The best order of 6 unequal ions in a linear harmonic trap

6 classical particles move on the x axis: 1 of kind A (charge q = 2, trap energy x²), 4 of kind B (charge q = 3, trap energy 1.5x²) and 1 of kind C (charge q = 9, trap energy 4.5x²). A pair at distance r adds qq′/r. Find the order in the ground state, and enclose its energy E₀.

Bounds, including the cost of other orders, are rounded outwards (lower ones down, upper ones up), and the closest rival's energy down and its slack up. Percentages come from the printed bounds.

Clusters first. Write each trap energy as kx²/2. The k total 23, so Lagrange's identity bounds the trap energy below by Σ_pairs kk′r²/46, and each pair can be minimized alone.
pair | number | energy | best r | minimum
AB | 4 | (3/23)r² + 6/r | 2.844 | 3.16470
AC | 1 | (9/23)r² + 18/r | 2.844 | 9.49411
BB | 6 | (9/46)r² + 9/r | 2.844 | 4.74706
BC | 4 | (27/46)r² + 27/r | 2.844 | 14.24117
So E₀ ≥ 107.59. The sum of a triple's three such pair energies has the minimum (certified as below) ABB 12.269 (×6), ACB 28.561 (×4), BBB 15.889 (×4), BCB 35.621 (×6). Each pair lies in 4 triples, and dividing the total by 4 gives E₀ ≥ 116.28. The 15 clusters of 4, divided by 6, give 124.46. The 6 clusters of 5, divided by 4, give 130.63.

In a fixed order each pair energy is convex in x′ − x, so it lies above its tangent at trial positions, a constant force qq′/r². The particles then decouple. With G the net force on one from the others, minimizing kx²/2 − Gx gives E ≥ E_trial − Σ (kx − G)²/(2k) for that whole order. Take ABBCBB at −3.56, −2.4, −1.28, 0.3, 1.95, 3.21. For each later particle, a row gives the distance, the pair energy and the force on that particle.
A₁ | 1.16, 5.17241, 4.459 | 2.28, 2.63158, 1.1542 | 3.86, 4.66321, 1.2081 | 5.51, 1.08893, 0.1976 | 6.77, 0.88626, 0.1309
B₂ | 1.12, 8.03571, 7.1747 | 2.7, 10, 3.7037 | 4.35, 2.06897, 0.4756 | 5.61, 1.60428, 0.286
B₃ | 1.58, 17.08861, 10.8156 | 3.23, 2.78638, 0.8627 | 4.49, 2.00445, 0.4464
C₄ | 1.65, 16.36364, 9.9174 | 2.91, 9.27835, 3.1884
B₅ | 1.26, 7.14286, 5.6689
particle | G | kx | slack
A₁ | −7.1498 | −7.12 | 0.00022
B₂ | −7.181 | −7.2 | 6.0×10⁻⁵
B₃ | −3.7958 | −3.84 | 0.00033
C₄ | 2.6216 | 2.7 | 0.00034
B₅ | 5.7844 | 5.85 | 0.00072
B₆ | 9.7206 | 9.63 | 0.0014
The rows' pair energies sum to 14.44239 + 21.70896 + 21.87944 + 25.64199 + 7.14286, and the trap adds 45.33610. The minimum for ABBCBB is therefore in [136.1486, 136.1518].

trial for ABBCBB | lower | upper | gap/E₀
equal spacing 1.4 from −3.8, matched to the equilibrium | 122 | 138 | 12%
equilibrium rounded to 0.1 | 135.78 | 136.20 | 0.31%
equilibrium rounded to 0.01 | 136.1486 | 136.1518 | 0.0024%
equilibrium rounded to 0.001 | 136.151266 | 136.151330 | 4.7×10⁻⁵%
Measured from the final upper bound, the cluster bounds leave 21%, 15%, 8.6% and 4.1%.

The closest rival, ABCBBB, taken at −3.48, −2.28, −0.58, 0.98, 2.06, 3.29, has the unbalanced forces 0.025, 0.049, −0.069, −0.1, 0.134, −0.011, so it can't go below its energy less its slack, 136.376 − 0.006 = 136.37. Certifying all 15 orders (up to reflection) at their equilibria, in interval arithmetic, took 0.04 s.
rank | order | spacings | E, at least
1 | ABBCBB | 1.16, 1.12, 1.58, 1.65, 1.27 | 136.151324
2 | ABCBBB | 1.20, 1.70, 1.56, 1.09, 1.23 | 136.375
3 | BABCBB | 1.07, 0.97, 1.57, 1.65, 1.27 | 136.616
4 | BBACBB | 1.23, 0.96, 1.41, 1.65, 1.27 | 136.698
5 | BACBBB | 1.12, 1.52, 1.56, 1.09, 1.23 | 136.736
6 | ABBBCB | 1.15, 1.08, 1.03, 1.54, 1.89 | 137.47
7 | BABBCB | 1.06, 0.94, 1.02, 1.54, 1.89 | 137.96
8 | BBBACB | 1.21, 1.05, 0.90, 1.38, 1.88 | 138.10
9 | BBABCB | 1.20, 0.92, 0.89, 1.53, 1.89 | 138.15
10 | ACBBBB | 1.82, 1.54, 1.02, 1.05, 1.21 | 138.16
11 | ABBBBC | 1.14, 1.07, 1.00, 1.00, 1.57 | 140.71
12 | BABBBC | 1.05, 0.93, 0.99, 1.00, 1.57 | 141.22
13 | BBBBAC | 1.20, 1.04, 0.98, 0.88, 1.41 | 141.34
14 | BBABBC | 1.19, 0.90, 0.86, 0.99, 1.56 | 141.44
15 | BBBABC | 1.20, 1.03, 0.86, 0.86, 1.56 | 141.50
The first equilibrium's energy is at most 136.151325. So 136.151324 ≤ E₀ ≤ 136.151325, and the ground state is ABBCBB. Any inequivalent order costs at least 0.22 more, about 0.16% of E₀.